Width of the first band of the optical superlattice 2 cos 2x + 3 cos 4x + 6 cos 10x

An atom on the infinite line has H = −d²/dx² + V with V = 2 cos 2x + 3 cos 4x + 6 cos 10x, of period π, in recoil units. Bound the width of band 1, counting the lowest as 1.

Bounds are rounded outwards (lower ones down, upper ones up). Percentages, and bounds on the width for this V, come from the printed numbers.

V is even, so by Floquet theory gap n lies between the levels aₙ and bₙ that grow out of cos nx and sin nx. Band 1 runs from a₀ to min(a₁, b₁), and bounding all three as below shows that these are a₀ and b₁. Subdividing the period proves V ≥ v = −9.06, against −11 from the amplitudes alone.

a₀ is the lowest level among 1, cos 2x, cos 4x, …, where
V × 1 = 2 cos 2x + 3 cos 4x + 6 cos 10x
V cos 2x = 1 + 1.5 cos 2x + cos 4x + 1.5 cos 6x + 3 cos 8x + 3 cos 12x
V cos 4x = 1.5 + cos 2x + 4 cos 6x + 1.5 cos 8x + 3 cos 14x
V cos 6x = 1.5 cos 2x + 4 cos 4x + cos 8x + 1.5 cos 10x + 3 cos 16x
V cos 8x = 3 cos 2x + 1.5 cos 4x + cos 6x + cos 10x + 1.5 cos 12x + 3 cos 18x
Twice the mean of f(H − E)g, for f and g up to cos 8x, is the matrix

  [−2E, 2, 3, 0, 0]
  [2, 5.5 − E, 1, 1.5, 3]
  [3, 1, 16 − E, 4, 1.5]
  [0, 1.5, 4, 36 − E, 1]
  [0, 3, 1.5, 1, 64 − E]

At E = −0.57 its pivots in Gaussian elimination (exact in sign) are 1.14, 2.56, 1.58, 8.97 and −49.8. As one is negative, min–max gives a₀ < −0.57. On the omitted waves H − E ≥ q² + v − E, where q ≥ 10 is the wave number. So the Schur complement is at least the matrix minus Σ uuᵀ/(q² + v − E), with u each wave's column of couplings. For the lower bound take E = −0.77:

omitted | u | denominator
cos 10x | (6, 0, 0, 1.5, 1) | 100 − 9.06 + 0.77 = 91.71
cos 12x | (0, 3, 0, 0, 1.5) | 144 − 9.06 + 0.77 = 135.71
cos 14x | (0, 0, 3, 0, 0) | 196 − 9.06 + 0.77 = 187.71
cos 16x | (0, 0, 0, 3, 0) | 256 − 9.06 + 0.77 = 247.71
cos 18x | (0, 0, 0, 0, 3) | 324 − 9.06 + 0.77 = 315.71

The entries that change are
(1, 1): 1.54 − 36/91.71 ≈ 1.14746
(1, 4): 0 − 9/91.71 ≈ −0.09814
(1, 5): 0 − 6/91.71 ≈ −0.06542
(2, 2): 6.27 − 9/135.71 ≈ 6.20368
(2, 5): 3 − 4.5/135.71 ≈ 2.96684
(3, 3): 16.77 − 9/187.71 ≈ 16.72205
(4, 4): 36.77 − 2.25/91.71 − 9/247.71 ≈ 36.70913
(4, 5): 1 − 1.5/91.71 ≈ 0.98364
(5, 5): 64.77 − 1/91.71 − 2.25/135.71 − 9/315.71 ≈ 64.71401

The pivots become 1.15, 2.72, 2.30, 15.2 and 16.2. As none is negative, a₀ ≥ −0.77.

b₁ is the lowest level among sin x, sin 3x, sin 5x, …, where
V sin x = −sin x − 0.5 sin 3x + 1.5 sin 5x − 3 sin 9x + 3 sin 11x
V sin 3x = −0.5 sin x + sin 5x − 1.5 sin 7x + 3 sin 13x
V sin 5x = 1.5 sin x + sin 3x − 3 sin 5x + sin 7x + 1.5 sin 9x + 3 sin 15x
V sin 7x = −1.5 sin 3x + sin 5x + sin 9x + 1.5 sin 11x + 3 sin 17x
V sin 9x = −3 sin x + 1.5 sin 5x + sin 7x + sin 11x + 1.5 sin 13x + 3 sin 19x
Up to sin 9x the matrix is

  [−E, −0.5, 1.5, 0, −3]
  [−0.5, 9 − E, 1, −1.5, 0]
  [1.5, 1, 22 − E, 1, 1.5]
  [0, −1.5, 1, 49 − E, 1]
  [−3, 0, 1.5, 1, 81 − E]

At E = −0.25 its pivots are 0.250, 8.25, 11.3, 48.7 and −3.76. As one is negative, b₁ < −0.25. For the lower bound take E = −0.34:

omitted | u | denominator
sin 11x | (3, 0, 0, 1.5, 1) | 121 − 9.06 + 0.34 = 112.28
sin 13x | (0, 3, 0, 0, 1.5) | 169 − 9.06 + 0.34 = 160.28
sin 15x | (0, 0, 3, 0, 0) | 225 − 9.06 + 0.34 = 216.28
sin 17x | (0, 0, 0, 3, 0) | 289 − 9.06 + 0.34 = 280.28
sin 19x | (0, 0, 0, 0, 3) | 361 − 9.06 + 0.34 = 352.28

The entries that change are
(1, 1): 0.34 − 9/112.28 ≈ 0.25984
(1, 4): 0 − 4.5/112.28 ≈ −0.04008
(1, 5): −3 − 3/112.28 ≈ −3.02672
(2, 2): 9.34 − 9/160.28 ≈ 9.28385
(2, 5): 0 − 4.5/160.28 ≈ −0.02808
(3, 3): 22.34 − 9/216.28 ≈ 22.29839
(4, 4): 49.34 − 2.25/112.28 − 9/280.28 ≈ 49.28785
(4, 5): 1 − 1.5/112.28 ≈ 0.98664
(5, 5): 81.34 − 1/112.28 − 2.25/160.28 − 9/352.28 ≈ 81.29151

The pivots become 0.260, 8.32, 11.8, 48.7 and 1.71. As none is negative, b₁ ≥ −0.34.

So 0.23 ≤ b₁ − a₀ ≤ 0.52. With other numbers of waves in each sector:

waves | a₀ | b₁ | uncertainty/width | time
1 | [−5.5, 0.1] | [−0.72, 0.01] | 1512% | 3 ms
2 | [−0.99, −0.34] | [−0.39, −0.02] | 244% | 3 ms
3 | [−0.78, −0.54] | [−0.36, −0.13] | 112% | 3 ms
4 | [−0.77, −0.56] | [−0.35, −0.13] | 103% | 3 ms
5 | [−0.77, −0.57] | [−0.338, −0.255] | 68% | 3 ms
6 | [−0.7502, −0.7459] | [−0.33136, −0.33071] | 1.2% | 3 ms
7 | [−0.74994, −0.74898] | [−0.33135, −0.33099] | 0.32% | 3 ms
8 | [−0.749896, −0.749826] | [−0.331335, −0.331282] | 0.029% | 3 ms
9 | [−0.749895, −0.749849] | [−0.331335, −0.331282] | 0.024% | 3 ms
10 | [−0.749895, −0.749854] | [−0.331334, −0.331320] | 0.013% | 3 ms
11 | [−0.74989399, −0.74989349] | [−0.33133321, −0.33133314] | 0.00014% | 3 ms

The width therefore lies in [0.41856028, 0.41856085], about 42% of the free value 1 − 0.

A band's Wannier function is centred on x = 0 if its two edges have the same parity, and on π/2 otherwise (Kohn, Zak). Certified with up to 24 waves, and rounded outwards:

band | bottom | top | centre
1 | a₀ ≥ −0.75 | b₁ ≤ −0.33 | π/2
2 | a₁ ≥ 0.93 | b₂ ≤ 2.12 | π/2
3 | a₂ ≥ 5.42 | b₃ ≤ 8.85 | π/2

Changing one amplitude:

amplitude of cos 10x | width of band 1
−6 | [0.429, 0.430]
0 | [0.429, 0.430]
3 | [0.425, 0.426]
6 | [0.418, 0.419]
12 | [0.397, 0.398]
18 | [0.369, 0.370]